Relaxation rate of a birth–death process with pairwise autocatalysis

A count n = 0, 1, 2, … rises by one at rate b(n) = 8 + 3n + 0.25n(n − 1) (inflow + division + pairwise autocatalysis) and falls by one at rate d(n) = 0.2n(n − 1)(n − 2) + 0.5 min(n, 1) (three-body loss + service). Bound the generator's gap Δ, with no cut-off on n.

Bounds are rounded outwards (lower ones down, upper ones up), and the constant B in Hardy's inequality is rounded up. Percentages come from the printed bounds.

For any observable f, the differences f(n+1) − f(n) decay under a tridiagonal matrix whose row n is −d(n), a(n) = b(n) + d(n+1), −b(n+1). Constants drop out, so its lowest level is Δ. A positive trial vector with successive ratios v(n) gives Chen's Barta-type bound Δ ≥ inf κ(n), κ = a(n) − d(n)/v(n−1) − b(n+1)v(n).
With v = 1, κ = 0.6n² − 1.1n − 3 for n ≥ 1, and runs −2.5, −3.5, −2.8, −0.9, 2.2, 6.5, …. Its least value is at n = 1, and gives no bound.

From π(n+1)/π(n) = b(n)/d(n+1), the equilibrium π runs 0.000011, 0.00018, 0.0039, 0.033, 0.117, 0.215, 0.246, 0.194, 0.113, 0.051, 0.019, 0.0057, …, with median 6. Hardy's inequality gives Δ ≥ 1/(4B), where B is the largest product of a tail's probability and the resistance Σ1/(πb) between it and the median. From the unrounded π, the largest on each side are 0.00001115 × 11736 for n ≤ 0 and 0.1908 × 0.2521 for n ≥ 8. So Δ ≥ 1/(4 × 0.131) ≥ 1.90.

To force κ ≥ x, take p(n) = b(n+1)v(n) from the pivots p(n) = a(n) − x − b(n)d(n)/p(n−1):
n | b | d | a | p at x = 6.8, rounded down | at 6.9, up
0 | 8 | 0 | 8.5 | 1.7 | 1.6
1 | 11 | 0.5 | 11.5 | 1.46 | 1.17
2 | 14.5 | 0.5 | 16.2 | 4.43 | 3.11
3 | 18.5 | 1.7 | 23.8 | 9.9 | 6.79
4 | 23 | 5.3 | 35.5 | 16.3 | 10.7
5 | 28 | 12.5 | 52.5 | 24.2 | 12.9
6 | 33.5 | 24.5 | 76 | 35.2 | 5.48
7 | 39.5 | 42.5 | 107.2 | 52.7 | −206
8 | 46 | 67.7 | 147.3 | – | –
As p(7) ≥ b(8), continue with v = 1. Then κ(8 + j) − 6.8 ≥ 0.6j² + 8.5j + 19.8 ≥ 0, so Δ ≥ 6.8. The pivot −206 shows that a finite block has a level at or below 6.9, so Δ ≤ 6.9.

The same two tests, with x optimized:
pivots kept | tail v | Δ ≥ | Δ ≤ | width over the best upper bound | seconds
2 | 1 | none | 7.22 | – | 0.04
4 | 1 | none | 6.956 | – | 0.04
6 | 1 | 4.30 | 6.912 | 38% | 0.05
7 | 1 | 6.56 | 6.900 | 4.9% | 0.05
9 | 1 | 6.8752 | 6.8842 | 0.13% | 0.04
11 | 1 | 6.87979 | 6.88039 | 0.0087% | 0.04
13 | 1 | 6.88000 | 6.88003 | <0.001% | 0.05

So 6.88000 ≤ Δ ≤ 6.88003, a width of under 0.001% of the upper bound. Hardy reaches 28% of that bound. The test function n has ⟨b⟩/Var n ≈ 34.88/2.664, about 1.90 times that bound (uncertified).